Projector identities for a valence-bond solid on a graph of six sites and six bonds

H is a sum over bonds i–j of polynomials in x = Sᵢ·Sⱼ (ħ = 1). Enclose its lowest eigenvalue E₀ for
  (a) spins 1/2, 3/2, 1, 3/2, 1, 1/2, with 4x on 1–2, 4–6; 2x² + 8x on 2–3, 4–5; 64x³ + 464x² + 973x on 2–4; x² + 2x on 3–5
  (b) spins 1/2, 3/2, 1, 3/2, 1, 1/2, with 4x on 1–2, 4–6; 2x² + 7x on 2–3, 4–5; 64x³ + 464x² + 972x on 2–4; x² + 3x on 3–5
  (c) spins 1/2, 3/2, 1, 3/2, 1, 1/2, with 4x on 1–2, 4–6; 2x² + 6x on 2–3, 4–5; 64x³ + 464x² + 972x on 2–4; x² + 3x on 3–5

Bounds are rounded outwards (lower ones down, upper ones up). Percentages come from the rounded numbers as printed.

(a) On a bond of total spin S, x = [S(S+1) − sᵢ(sᵢ+1) − sⱼ(sⱼ+1)]/2, which gives each term's whole spectrum:
bonds | S | x | term
1–2, 4–6 | 1, 2 | −5/4, 3/4 | −5, 3
2–3, 4–5 | 1/2, 3/2, 5/2 | −5/2, −1, 3/2 | −15/2, −6, 33/2
2–4 | 0, 1, 2, 3 | −15/4, −11/4, −3/4, 9/4 | −1995/4, −1991/4, −1983/4, 21069/4
3–5 | 0, 1, 2 | −2, −1, 1 | 0, −1, 3
The least values give E₀ ≥ 2·(−5) + 2·(−15/2) − 1995/4 − 1 = −2099/4 = −524.75.

Following Affleck, Kennedy, Lieb and Tasaki, split each spin s into 2s spins ½, put m singlets on each bond, and symmetrize each site. A bond then has S ≤ sᵢ + sⱼ − m. Expanding this state in coherent states shows that its ⟨x⟩ is (sᵢ + 1)(sⱼ + 1) times the mean of Ωᵢ·Ωⱼ for unit vectors with the weight Π(1 − Ωᵢ·Ωⱼ)ᵐ. On a bond in no loop, that mean is −m/(m + 2). On a loop of L single bonds it is (u + uᴸ⁻¹)/(1 + 3uᴸ), with u = −1/3. In the valence-bond state,
  1–2, 4–6: m = 1 and S ≤ 1, so x = −5/4 and the term is −5
  2–3, 4–5: m = 1 and S ≤ 3/2, so (2x + 5)(x + 1) = 2x² + 7x + 5 vanishes and the term is −5 + x, with ⟨x⟩ = 2·(5/2)·(−5/14) = −25/14
  2–4: m = 1 and S ≤ 2, so (4x + 15)(4x + 11)(4x + 3) = 64x³ + 464x² + 972x + 495 vanishes and the term is −495 + x, with ⟨x⟩ = (5/2)·(5/2)·(−5/14) = −125/56
  3–5: m = 1 and S ≤ 1, so (x + 2)(x + 1) = x² + 3x + 2 vanishes and the term is −2 − x, with ⟨x⟩ = 2·2·(−5/14) = −10/7
This gives ⟨H⟩ = 2·(−5) + 2·(−95/14) − 27845/56 − 4/7 = −4171/8 = −521.375.

Hence −524.75 ≤ E₀ ≤ −521.375, a gap of 20% of the combined range of the leftover multiples of x (17). Numerically (uncertified) E₀ ≈ −521.5915, so the lower bound has 94% of the slack.

(b) The spectra are
bonds | S | x | term
1–2, 4–6 | 1, 2 | −5/4, 3/4 | −5, 3
2–3, 4–5 | 1/2, 3/2, 5/2 | −5/2, −1, 3/2 | −5, −5, 15
2–4 | 0, 1, 2, 3 | −15/4, −11/4, −3/4, 9/4 | −495, −495, −495, 5265
3–5 | 0, 1, 2 | −2, −1, 1 | −2, −2, 4
The least values give E₀ ≥ 2·(−5) + 2·(−5) − 495 − 2 = −517.

In the valence-bond state,
  1–2, 4–6: m = 1 and S ≤ 1, so x = −5/4 and the term is −5
  2–3, 4–5: m = 1 and S ≤ 3/2, so (2x + 5)(x + 1) = 2x² + 7x + 5 vanishes and the term is −5
  2–4: m = 1 and S ≤ 2, so (4x + 15)(4x + 11)(4x + 3) = 64x³ + 464x² + 972x + 495 vanishes and the term is −495
  3–5: m = 1 and S ≤ 1, so (x + 2)(x + 1) = x² + 3x + 2 vanishes and the term is −2
This gives ⟨H⟩ = 2·(−5) + 2·(−5) − 495 − 2 = −517. The bounds meet, so E₀ = −517.

(c) The spectra are
bonds | S | x | term
1–2, 4–6 | 1, 2 | −5/4, 3/4 | −5, 3
2–3, 4–5 | 1/2, 3/2, 5/2 | −5/2, −1, 3/2 | −5/2, −4, 27/2
2–4 | 0, 1, 2, 3 | −15/4, −11/4, −3/4, 9/4 | −495, −495, −495, 5265
3–5 | 0, 1, 2 | −2, −1, 1 | −2, −2, 4
The least values give E₀ ≥ 2·(−5) + 2·(−4) − 495 − 2 = −515.

In the valence-bond state,
  1–2, 4–6: m = 1 and S ≤ 1, so x = −5/4 and the term is −5
  2–3, 4–5: m = 1 and S ≤ 3/2, so (2x + 5)(x + 1) = 2x² + 7x + 5 vanishes and the term is −5 − x, with ⟨x⟩ = 2·(5/2)·(−5/14) = −25/14
  2–4: m = 1 and S ≤ 2, so (4x + 15)(4x + 11)(4x + 3) = 64x³ + 464x² + 972x + 495 vanishes and the term is −495
  3–5: m = 1 and S ≤ 1, so (x + 2)(x + 1) = x² + 3x + 2 vanishes and the term is −2
This gives ⟨H⟩ = 2·(−5) + 2·(−45/14) − 495 − 2 = −3594/7 ≤ −513.4285.

Hence −515 ≤ E₀ ≤ −513.4285, a gap of 20% of the combined range of the leftover multiples of x (8). Numerically E₀ ≈ −513.5265, so the lower bound has 94% of the slack.